Weighted clusters for the spin-1 bilinear-biquadratic model on the three-dimensional Lieb lattice, J = −1, b = 2

Spins 1 sit on the infinite three-dimensional Lieb lattice (a simple cubic lattice with an extra site on every bond). Its 3D cell has four sites (A, B1 to B3), and B1(0,1,0) is B1 shifted by (0,1,0) cells. Each cell's six bonds are equivalent, with J = −1: A–B1, A–B1(0,1,0), A–B2, A–B2(0,0,1), A–B3, A–B3(−1,0,0).
H = Σ J [Sᵢ·Sⱼ + b (Sᵢ·Sⱼ)²] counts each bond once, with b = 2 and ħ = 1. Bound the ground-state energy per site, e.

Bounds are rounded outwards (lower ones down, upper ones up), and a tiny safety margin can shift even round values. Gaps and percentages come from the printed numbers.

Let c be the mean of ⟨S·S⟩ over the bonds and q that of ⟨(S·S)²⟩ over the bonds. Then e = −1.5 c − 3q. One bond has S·S = −2, −1, 1 at total spin 0, 1, 2, with levels −6, −1, −3. Term by term, e ≥ −(3/2) × 6 = −9.0000.

Any state bounds e from above. These repeat a unit along the given cell vectors, perhaps with commuting or disjoint gates on top, so that interval arithmetic can evaluate them on the infinite lattice.
optimized unit | repeated by | e ≤
four unentangled spins | (1,0,0) (0,1,0) (0,0,1) | −6 + 10⁻⁶
two 10-site clusters | (2,2,−1) (1,0,1) (0,1,1) | −6.1661
two 10-site clusters joined by five 3-site gates | (1,0,1) (1,−1,−1) (0,2,−1) | −6.2413

For Anderson's cluster bound, spread one cell's total couplings, −6 for c and −12 for q, over the matching terms in a cluster, to make an operator W. Averaged over its symmetry copies, ⟨W⟩ = 4e in the ground state, so e ≥ λ/4 for its lowest eigenvalue λ. The weights can be tuned, and other terms added with weights that cancel over equivalent places, since neither changes that average. These are six of 20 clusters tried with tuned weights, each the best trade-off of bound and simplicity in its size range, except V, picked as a weaker contrast:
I, B1 with its two neighbours: B1, A, A(0,−1,0)
II, A with four of its six neighbours: A, B2, B3, B2(0,0,1), B3(−1,0,0)
III, A with its six neighbours: A, B1, B2, B3, B1(0,1,0), B2(0,0,1), B3(−1,0,0)
IV, A with its six neighbours and one further site: A, B1, B1(0,1,0), A(0,−1,0), B2, B3, B2(0,0,1), B3(−1,0,0)
V, an octagon: A, B1, A(0,−1,0), B2(0,−1,0), A(0,−1,−1), B1(0,0,−1), A(0,0,−1), B2
VI, A with its six neighbours and two further sites: A, B1, B1(0,1,0), A(0,−1,0), A(0,1,0), B2, B3, B2(0,0,1), B3(−1,0,0)

The table has certified lower bounds on e, with the number of free weights in brackets. The gap is from a row's best bound to the best trial state's energy, relative to 2.2413, that state's depth below the infinite-temperature energy −4.
cluster | sites | bonds | equal weights | tuned weights | added pair terms | added four-site terms | gap | seconds
I | 3 | 2 | −7.2762 | none free | none free | not run | 46% | <0.1
II | 5 | 4 | −6.6807 | none free | none free | none free | 20% | 0.1
III | 7 | 6 | −6.4664 | none free | none free | none free | 10% | 0.2
IV | 8 | 7 | −6.6560 | −6.4664 (6) | −6.4664 (12) | −6.4664 (28) | 10% | 1
V | 8 | 8 | −6.9788 | none free | none free | none free | 33% | 0.1
VI | 9 | 8 | −6.7424 | −6.4334 (4) | −6.4307 (8) | not run | 8.5% | 2
On VI, tuned weights close 62% of the gap from −6.7424 and added pair terms 0.54%. The 7 sites of III beat the 8 of V by 0.5124.

Number the sites of III from 1 to 7. Equal weights put −1 for c on 1–2, 1–3, 1–4, 1–5, 1–6, 1–7; −2 for q on 1–2, 1–3, 1–4, 1–5, 1–6, 1–7. For total Sᶻ = 0, 1, 2, 3, 4, W's lowest levels are −25.8655, −25.8655, −25.1521, −25.1521, −23.6235, and no other sector goes below the least of them. Interval Cholesky factorization proves W ≥ −25.8655, so e ≥ −6.4664.

The best lower bound is the table's entry for VI with added pair terms, whose certificate isn't printed. So −6.4307 ≤ e ≤ −6.2413, which is 0.2413 to 0.4307 below the unentangled state's −6. Diagonalizing 12 sites with periods (1,1,−1) (1,0,1) (0,1,1) gives an uncertified −6.3940.
uncertified mean | optimum of cluster VI | best trial state | difference × coefficient in e
c | −0.3393 | −0.2898 | −0.0743
q | 2.3132 | 2.2254 | 0.2634
The last column adds up to 0.1891, which differs from cluster VI's gap of 0.1894 owing to rounding.

Reusing cluster III, without added terms, at other values of b gives these bounds, beside its uncertified means:
b | e ≥ | c | q
0.5 | −2.2501 | 1.00 | 1.00
1 | −3.0001 | 0.26 | 1.74
1.5 | −4.7271 | −0.32 | 2.31
2.5 | −8.2102 | −0.34 | 2.33
3 | −9.9562 | −0.35 | 2.33
4 | −13.4514 | −0.36 | 2.33
Used as a trial state at another b, the original ground state has energy e + (−1.5 q)(b − 2), which can't be below that row's bound. Since e ≤ −6.2413, b = 4 gives q ≤ (−13.4514 + 6.2413)/(−3) ≤ 2.404 and b = 1 gives q ≥ (−3.0001 + 6.2413)/1.5 ≥ 2.160.